Lowest level of a nonomino with free and attractive walls

A B · ·
C D E F
G H I ·

In the union of these 9 unit squares, a particle has the energy ∫|∇ψ|² + ∮αψ², so that ∂ψ/∂n + αψ = 0 on the boundary. Here α = −1.5 along the right of I and the right of F; and α = 0 (free, or Neumann) on every other wall. Bound the lowest eigenvalue λ, in the continuum. Which shared edges matter most to the lower bound?

Bounds are rounded outwards (lower ones down, upper ones up). Gaps and losses come from the printed bounds.

A constant ψ gives λ ≤ (−1.5×2)/9 = −1/3. Along a straight run of squares, the energy per unit probability is at least the lowest level of an interval with the same length and end coefficients.

direction | runs | length | α at the ends | level ≥
along x | AB | 2 | 0, 0 | 0
along x | CDEF | 4 | −1.5, 0 | −2.2501
along x | GHI | 3 | −1.5, 0 | −2.2512
along y | ACG, BDH | 3 | 0, 0 | 0
along y | EI | 2 | 0, 0 | 0
along y | F | 1 | 0, 0 | 0

No square's two runs are cheaper than G's, so slicing gives λ ≥ −2.2512.

From above, try a piecewise bilinear ψ with these corner values:

 0  0  0  ·  ·
 0  0  1  4 19
 0  0  1  4 19
 0  0  1  4  ·

Summed over A to I, ∫|∇ψ|² = (0 + 4 + 0 + 6 + 54 + 1350 + 0 + 6 + 54)/6 = 737/3 and ∫ψ² = (0 + 4 + 0 + 12 + 252 + 5436 + 0 + 12 + 252)/36 = 1492/9. The integral of ψ² is 377 where α = −1.5. So λ ≤ −5757/2984 ≤ −1.929.

Hersch's method gives each shared edge its own number p, and adds p∫ψ² over that edge to the energy on one side and −p∫ψ² on the other, which changes nothing in total. Each square then separates into intervals with these Robin coefficients at their ends (α at walls), and λ is at least the lowest square's level. The table gives each interval's two coefficients and its ground state, with rounded constants and coordinates measured within the square, and adds up the exact levels, each rounded down.

square | x ends: ground state | y ends: ground state | level ≥
A | (0, −1.179): cosh(1.35x) | (−0.375, 0): cosh(0.653(1−y)) | −1.8204 − 0.4270 = −2.2474
B | (1.179, 0): cos(0.912(1−x)) | (−1.653, 0): cosh(1.75(1−y)) | 0.8322 − 3.0797 = −2.2475
C | (0, −1.346): cosh(1.49x) | (−0.293, 0.375): sinh(0.165(1−y) + 0.47) | −2.2203 − 0.0272 = −2.2475
D | (1.346, −1.802): cosh(1.82x + 0.95) | (0.01, 1.653): sin(1.03(1−y) + 0.56) | −3.2987 + 1.0513 = −2.2474
E | (1.802, −1.512): sinh(1.50x + 1.2) | (−0.003, 0): cosh(0.0548(1−y)) | −2.2445 − 0.0031 = −2.2476
F | (1.512, −1.5): sinh(1.50x + 2.7) | (0, 0): 1 | −2.2482
G | (0, −1.458): cosh(1.59x) | (0, 0.293): cos(0.516y) | −2.5144 + 0.2664 = −2.2480
H | (1.458, −1.494): cosh(1.50x + 2.2) | (0, −0.01): cosh(0.100y) | −2.2378 − 0.0101 = −2.2479
I | (1.494, −1.5): cosh(1.50x + 3.1) | (0, 0.003): cos(0.0547y) | −2.2510 + 0.0029 = −2.2481

Hence λ ≥ −2.2482, set by F. Subdividing tightens this. Each row below uses the optimal p on its grid for the lower bound, and Rayleigh–Ritz with piecewise biquadratic functions for the upper one. Graded parts grow as 1:3:5:… from both ends.

parts per side | numbers p | functions | lower | upper | gap/(−upper) | time
1 | 11 | 51 | −2.2481 | −2.2343 | 0.62% | 6 ms
2 equal | 58 | 173 | −2.2478 | −2.2463 | 0.067% | 10 ms
4 graded | 260 | 633 | −2.24755 | −2.24722 | 0.015% | 30 ms
8 graded | 1096 | 2417 | −2.247472 | −2.247423 | 0.0022% | 80 ms
16 graded | 4496 | 9441 | −2.2474500 | −2.2474406 | 0.00042% | 0.4 s

The undivided squares give −2.249 with optimal p. Here one edge at a time is held at p = 0, a plain Neumann cut, and the others are re-optimized.

edge | size of its best p | λ ≥ | loss
E–F | 1.51 | −2.631 | 0.382
H–I | 1.49 | −2.269 | 0.020
D–E | 1.80 | −2.268 | 0.019
B–D | 1.65 | −2.250 | 0.001
G–H | 1.46 | −2.249 | <0.001
C–D | 1.35 | −2.249 | <0.001
A–B | 1.18 | −2.249 | <0.001
C–G | 0.29 | −2.249 | <0.001
A–C | 0.38 | −2.249 | <0.001
E–I | 0.003 | −2.249 | <0.001
D–H | 0.01 | −2.249 | <0.001

The largest p, 1.80 at D–E, isn't the most needed: its two squares hold 4.5% of the best trial state, and those of E–F hold 95%.